Electrons at fillings 1/7, 2/7 and 1/2 of the n = 2 Landau level, with softened Coulomb repulsion

Spin-polarized electrons on the infinite plane are confined to the n = 2 Landau level, with ν particles per flux quantum. Lengths are in magnetic lengths ℓ, and energies in e²/ℓ. The Coulomb law is softened over a length 1. The pair potential is v(r) = 1/√(r² + 1), with transform v̂(k) = 2π exp(−k)/k. The level's form factor is F = 1 − x + (1/8)x², with x = k². We bound ε, the least interaction energy per particle less the uniform mean field, in this projected model.

Bounds are rounded outwards: lower ones and their terms down, and upper ones (the trial states' energies) up. Gaps and percentages come from the printed numbers.

The guiding centres Rⱼ have a structure factor s = ⟨|Σⱼ exp(ik·Rⱼ)|²⟩/N ≥ 0, averaged over angles and without the mean density's peak. Write x = k² and [f] = ∫s f exp(−x/2) dx. A particle has on average aₘ = 2ν − 2(−1)ᵐ + [Lₘ] ≥ 0 partners of relative angular momentum m, with Laguerre's Lₘ(x). The statistics make aₘ = 0 for even m. With U = (1 − x + (1/8)x²)² v̂/(4π), ε = ε₀ + [U]/2, where ε₀ = −½∫U exp(−x/2) dx = −0.20536, rounded down. Since s ≥ 0, any W ≤ U has [W] ≤ [U]. A certificate is a W whose moment the constraints bound from below. Interval arithmetic proves each inequality for all x > 0.

Those are the pair constraints. For three-fermion operators O, ⟨O†O + OO†⟩ ≥ 0 gives matrix conditions on the same unknowns. T2 is for a pair with odd m and a hole with angular momentum j about it, up to some m + j. Its diagonal is aₘ/4 + [ψ] ≥ 1, where ψ = 2(i!/(i + l)!) xˡ Lᵢ⁽ˡ⁾(x)² exp(−x/2), i = min(m, j) and l = |m − j|. T1 is for three particles, up to some total angular momentum, and starts with 3a₁ + a₃ ≥ 16 − 16/(3ν).

ν = 1/7.
W = 0.0314L₀ + 0.014L₁ + 0.0147L₂ + 0.0141L₃ + 0.0126L₄ + 0.0081L₅ + 0.0037L₆ + 0.0014L₇ = 0.1 − 0.2086x + 0.2985x²/2 − 0.2685x³/6 + 0.1576x⁴/24 − 0.0597x⁵/120 + 0.0135x⁶/720 − 0.0014x⁷/5040 ≤ U

x | 0.5 | 1.1 | 2 | 4.2 | 7 | 9.8 | 15
U | 0.09840 | 0.00044 | 0.02149 | 0.03111 | 0.00021 | 0.07169 | 0.5357
W | 0.02781 | 0.00042 | 0.01211 | 0.03089 | −0.01396 | 0.06822 | 0.2827

So [W] = 0.0496 − 0.2ν + 0.014a₁ + 0.0141a₃ + 0.0081a₅ + 0.0014a₇, and ε ≥ −0.20536 + 0.01051 = −0.19485.

ν = 2/7. Use T2 for m = 3 and j = 2, with ψ = (2/3)x(3 − 3x + (1/2)x²)² exp(−x/2). The optimum with pair constraints alone violates it, with a₃/4 + [ψ] = 0.797.
W = 0.01031L₀ + 0.00207L₂ + 0.006635L₃ + 0.00621L₄ + 0.00261L₅ + 0.00063L₆ + 0.00008L₇ + 0.00658ψ = 0.028545 − 0.066275x + 0.096465x²/2 − 0.072975x³/6 + 0.03151x⁴/24 − 0.00807x⁵/120 + 0.00119x⁶/720 − 0.00008x⁷/5040 + 0.00658ψ ≤ U

x | 0.5 | 1.2 | 2 | 4.7 | 8.9 | 15
U | 0.09840 | 0.00006 | 0.02149 | 0.02325 | 0.03398 | 0.5357
W | 0.01054 | 0.00005 | 0.01381 | 0.02321 | 0.03379 | 0.5317

So [W] = 0.02637 − 0.05709ν + 0.00499a₃ + 0.00261a₅ + 0.00008a₇ + 0.00658(a₃/4 + [ψ] − 1), and ε ≥ −0.20536 + 0.00502 = −0.20034.

ν = 1/2. Use T2 for m = 1 and j = 1, with ψ = 2(1 − x)² exp(−x/2). The optimum with pair constraints alone violates it, with a₁/4 + [ψ] = 0.822.
W = 0.0012L₀ + 0.00305L₁ − 0.0001L₂ + 0.0018L₄ + 0.0008L₅ + 0.0122ψ = 0.00675 − 0.01405x + 0.0187x²/2 − 0.0152x³/6 + 0.0058x⁴/24 − 0.0008x⁵/120 + 0.0122ψ ≤ U

x | 0.5 | 1.2 | 2 | 4 | 5.8 | 10 | 15.6
U | 0.09840 | 0.00006 | 0.02149 | 0.03383 | 0.00661 | 0.08199 | 0.6102
W | 0.00651 | −3×10⁻⁶ | 0.00841 | 0.02278 | 0.00617 | 0.03123 | 0.6007

So [W] = 0.0103 − 0.0135ν + 0.0008a₅ + 0.0122(a₁/4 + [ψ] − 1), and ε ≥ −0.20536 + 0.00177 = −0.20359.

Upper bounds come from Hartree–Fock states. Uniform occupation gives νε₀, and each density wave adds its direct energy less its exchange.

State | ν = 1/7 | ν = 2/7 | ν = 1/2
uniform occupation | −0.0293 | −0.0586 | −0.1026
stripes | −0.1572 (period 6.8) | −0.1772 (period 6.2) | −0.1890 (period 6.2)
triangular Wigner crystal | −0.1824 | −0.1802 | −0.1847
triangular crystal of 2-particle bubbles | −0.1524 | −0.1876 | −0.1871
triangular crystal of 3-particle bubbles | −0.1007 | −0.1760 | −0.1904
triangular crystal of 4-particle bubbles | – | −0.1529 | −0.1894

Optimized lower bounds follow, first from the pair constraints up to a given m, and last with one group of them left out.

Constraints | ν = 1/7 | ν = 2/7 | ν = 1/2 | Time
s ≥ 0 alone | −0.2054 | −0.2054 | −0.2054 | –
m ≤ 1 | −0.2054 | −0.2054 | −0.2054 | 0.1 s
m ≤ 3 | −0.2054 | −0.2054 | −0.2054 | 0.1 s
m ≤ 5 | −0.1991 | −0.2024 | −0.2043 | 0.08 s
m ≤ 7 | −0.1946 | −0.2010 | −0.2043 | 0.1 s
m ≤ 11 | −0.1924 | −0.2010 | −0.2043 | 0.2 s
m ≤ 15 | −0.1924 | −0.2009 | −0.2043 | 0.2 s
m ≤ 19 | −0.1923 | −0.2009 | −0.2043 | 0.2 s
pairs and T1 to 15 | −0.1923 | −0.2009 | −0.2019 | 0.3 s
pairs and T2 to 4 | −0.1923 | −0.2009 | −0.2033 | 0.3 s
pairs and T2 to 10 | −0.1923 | −0.1996 | −0.2015 | 0.5 s
pairs and T1 to 15 and T2 to 16 | −0.1921 | −0.1990 | −0.2009 | 1.4 s
m ≤ 19 without the statistics' zeros | −0.1924 | −0.2009 | −0.2043 | –
m ≤ 19 without aₘ ≥ 0 | −0.2035 | −0.2038 | −0.2043 | –

With gaps relative to the best trial state's gain over uniform occupation:
At ν = 1/7, −0.1921 ≤ ε ≤ −0.1824 (6.3%); T1 and T2 close 2.0% of the gap that pairs leave.
At ν = 2/7, −0.1990 ≤ ε ≤ −0.1876 (8.8%); T1 and T2 close 14% of the gap that pairs leave.
At ν = 1/2, −0.2009 ≤ ε ≤ −0.1904 (12%); T1 and T2 close 24% of the gap that pairs leave.

The first amplitudes at the relaxations' optima are uncertified, and 0 means under 0.0005.

m | 1 | 3 | 5 | 7
pseudopotential Vₘ | 0.319 | 0.272 | 0.230 | 0.195
ν = 1/7: aₘ with pair constraints | 0 | 0 | 0 | 0
with T1 and T2 | 0 | 0 | 0 | 0
in the best trial state | 0 | 0.01 | 0.10 | 0.39
ν = 2/7: aₘ with pair constraints | 0.95 | 0 | 0 | 0
with T1 and T2 | 0.93 | 0 | 0.06 | 1.71
in the best trial state | 1.01 | 0.14 | 0.59 | 1.18
ν = 1/2: aₘ with pair constraints | 2.11 | 0.88 | 0 | 5.42
with T1 and T2 | 1.84 | 1.19 | 1.31 | 2.28
in the best trial state | 1.71 | 1.52 | 1.71 | 2.18